23 spin-polarized electrons on Haldane's sphere at 2l = 43 with Coulomb repulsion in the n = 2 level

N = 23 spin-polarized electrons share the 44 orbitals of one Landau level on a sphere, a finite shell with l = 43/2. That is one flux quantum below the value 2l = 2 N − 2 of the composite-fermion liquid ν = 1/2 state. With n_m the number of pairs of angular momentum 2l − m (m odd), and Haldane's pseudopotentials V_m as coefficients,
H = 0.3964 n₁ + 0.3545 n₃ + 0.2967 n₅ + 0.2367 n₇ + 0.2061 n₉ + 0.1864 n₁₁ + 0.1724 n₁₃ + 0.1618 n₁₅ + 0.1535 n₁₇ + 0.1469 n₁₉ + 0.1415 n₂₁ + 0.1371 n₂₃ + 0.1334 n₂₅ + 0.1303 n₂₇ + 0.1278 n₂₉ + 0.1257 n₃₁ + 0.124 n₃₃ + 0.1226 n₃₅ + 0.1216 n₃₇ + 0.1208 n₃₉ + 0.1204 n₄₁ + 0.1202 n₄₃.
These are the rounded values for 1/r (in units of e²/εℓ) in the n = 2 Landau level, with r the chord in magnetic lengths ℓ and radius √(39/2). There is no neutralizing background. Bound the ground-state energy E.

Bounds are rounded outwards (lower ones down, upper ones up), and the certificate's constant down. Gaps come from the printed numbers.

The 22 numbers n_m ≥ 0 sum to 253. Spread evenly over the pair states they give 53.514, the mean energy of all 2.0×10¹² states. The occupations 00001111111111110000000000000111111111110000 of the L_z orbitals give E ≤ 52.148. An unrestricted determinant (1 s) gives E ≤ 52.117. Gaps to the best upper bound are given as shares of the 1.397 gained below that mean.

Minimizing ⟨H⟩ over mean n_m, under conditions that every state obeys, bounds E from below. The rank-k density multipole has the square G_k = 23 + 2 Σ R_k(m) n_m ≥ 0, where the 6j symbol in R_k(m) = 44(−1)^m{43/2 43/2 43−m; 43/2 43/2 k} makes it a polynomial in x = (43 − m)(44 − m)/967.5 − 1: R₁ = x, R₂ = (1935 x² + 2 x − 645)/1288. The 21 holes form h_m = n_m − (1/22) w_m ≥ 0 pairs in a channel of w_m states, so n₁ ≥ 85/22, n₃ ≥ 81/22, n₅ ≥ 7/2 and so on.
With G₁ alone, the minimum 43.469 has n₁₃ ≈ 239.11 and n₁₅ ≈ 13.89, where R₁ ≈ −0.039, −0.161 and G₁ = 0. Dually, with rounded multipliers, every V_m ≥ 0.1757 + 0.0869 R₁, and Σ R_k n_m ≥ −11.5, so E ≥ 253·0.1757 − 11.5·0.0869 ≥ 43.452.
With G₁ and G₂ alone, the minimum 48.248 has n₇ ≈ 47.77, n₉ ≈ 142.88 and n₄₃ ≈ 62.35, where R₂ ≈ −0.287, −0.421, 1.000 and G₁ = G₂ = 0. Dually, again with rounded multipliers, every V_m ≥ 0.2004 + 0.1473 R₁ + 0.0670 R₂, so E ≥ 253·0.2004 − 11.5·0.2143 ≥ 48.236.
With G₁, …, G₃ alone, the minimum 50.775 has n₁ ≈ 30.62, n₉ ≈ 126.37, n₂₅ ≈ 26.38 and n₂₇ ≈ 69.62, where R₃ ≈ 0.336, −0.318, 0.296, 0.152 and G₁ = G₂ = G₃ = 0.
With G₁, …, G₄ alone, the minimum 50.789 has n₁ ≈ 31.16, n₉ ≈ 117.68, n₁₁ ≈ 9.93, n₂₅ ≈ 17.38 and n₂₇ ≈ 76.85, where R₄ ≈ 0.044, 0.184, 0.344, −0.430, −0.397 and G₁ = G₂ = G₃ = G₄ = 0.
Each row gives the bound, and the multipole that its minimum violates most, both from unrounded n_m.
conditions | E ≥ | gap | worst multipole | time
G_k, k ≤ 1 | 43.469 | 619% | G₂ = −228 | <1 ms
G_k, k ≤ 2 | 48.248 | 277% | G₃ = −234 | <1 ms
G_k, k ≤ 3 | 50.775 | 96% | G₇ = −107 | 2 ms
G_k, k ≤ 4 | 50.789 | 95% | G₇ = −102 | 2 ms
G_k, k ≤ 5 | 50.789 | 95% | G₇ = −102 | 2 ms
G_k, k ≤ 6 | 50.798 | 94% | G₇ = −124 | 3 ms
G_k, k ≤ 8 | 51.072 | 75% | G₉ = −97 | 4 ms
G_k, k ≤ 10 | 51.452 | 48% | G₁₄ = −36 | 6 ms
G_k, k ≤ 12 | 51.452 | 48% | G₁₄ = −36 | 10 ms
G_k, k ≤ 16 | 51.504 | 44% | G₂₂ = −27 | 20 ms
G_k, k ≤ 20 | 51.504 | 44% | G₂₂ = −27 | 40 ms
G_k, k ≤ 28 | 51.517 | 43% | G₃₂ = −14 | 90 ms
G_k, k ≤ 43 | 51.520 | 43% | all ≥ 0 | 0.2 s
all G_k, holes | 51.523 | 43% | all ≥ 0 | 0.2 s
Onsager's choice, subtracting the potential's own multipole expansion, gives 49.891 (gap 159%).

A rounded certificate for the full linear program subtracts
0.08065 G₁ + 0.04356 G₂ + 0.01393 G₃ + 0.00566 G₆ + 0.00991 G₇ + 0.00929 G₈ + 0.00537 G₉ + 0.00141 G₁₀ + 0.00068 G₁₃ + 0.00104 G₁₄ + 0.00081 G₁₅ + 0.00005 G₁₆ + 0.00008 G₂₀ + 0.00069 G₂₁ + 0.00081 G₂₂ + 0.00036 G₂₃ + 0.00128 h₅ + 0.00075 h₁₉ + 0.0001 h₂₉ + 0.00083 h₄₁ + 0.00175 h₄₃
from H, leaving the constant −4.002350 and pair energies ≥ 0.219450. So E ≥ 253·0.219450 − 4.002350 ≥ 51.518. The best trial state's excess of 0.599 over that sits, by unrounded values, in G₂ (17%), G₈ (13%), G₇ (12%), G₁ (12%), G₆ (10%) and G₃ (9%), with the other 27% in smaller terms. The unrounded certificate, which isn't printed, proves the stronger 51.523.

For cubic O, O†O + OO† has no three-body part, so it constrains the n_m too. Its positivity for O = a†a†a† (T1: 60 blocks up to 7×7, 0.2 s) gives 51.694 (gap 30%). Adding O = a†a†a (T2: 64 blocks up to 22×22, 0.6 s) gives 51.834 (gap 20%). In all, 51.834 ≤ E ≤ 52.117, with the lower bound from the run with T2, whose own certificate isn't printed.

The mean n_m for m ≤ 19 at each optimum, and the structure factor from all the unrounded n_m (uncertified):
m | x | spread evenly | linear program | + T1, T2 | best trial
1 | 0.87 | 22.73 | 25.16 | 23.27 | 22.59
3 | 0.70 | 21.66 | 11.17 | 13.86 | 15.29
5 | 0.53 | 20.59 | 3.50 | 12.94 | 17.60
7 | 0.38 | 19.52 | 45.66 | 25.55 | 19.19
9 | 0.23 | 18.45 | 3.52 | 19.53 | 21.14
11 | 0.09 | 17.38 | 31.91 | 23.27 | 21.22
13 | −0.04 | 16.31 | 21.54 | 20.25 | 19.68
15 | −0.16 | 15.24 | 18.44 | 17.59 | 17.86
17 | −0.27 | 14.17 | 14.45 | 14.88 | 15.75
19 | −0.38 | 13.10 | 2.23 | 11.67 | 13.15
G_k/23 for k = 1, …, 12, linear program: 0, 0, 0, 1.97, 1.29, 0, 0, 0, 0, 0, 1.28, 1.52.
+ T1, T2: 0.003, 0.02, 0.11, 1.85, 0.68, 0.27, 0.19, 0.21, 0.30, 0.48, 0.67, 0.65.
Best trial: 0.04, 0.10, 0.16, 1.75, 0.28, 0.46, 0.33, 0.37, 0.40, 0.45, 0.48, 0.53.

Adding ⟨H⟩ ≤ 52.117 and extremizing each quantity proves that every ground state has 14.57 ≤ ⟨n₁⟩ ≤ 25.71, 10.15 ≤ ⟨n₃⟩ ≤ 26.55, 1.87 ≤ ⟨G₄⟩ ≤ 53.71 and G₁ ≤ 3.71. As L(L + 1) = 483.75 G₁, its angular momentum is L ≤ 83/2, out of a possible 483/2.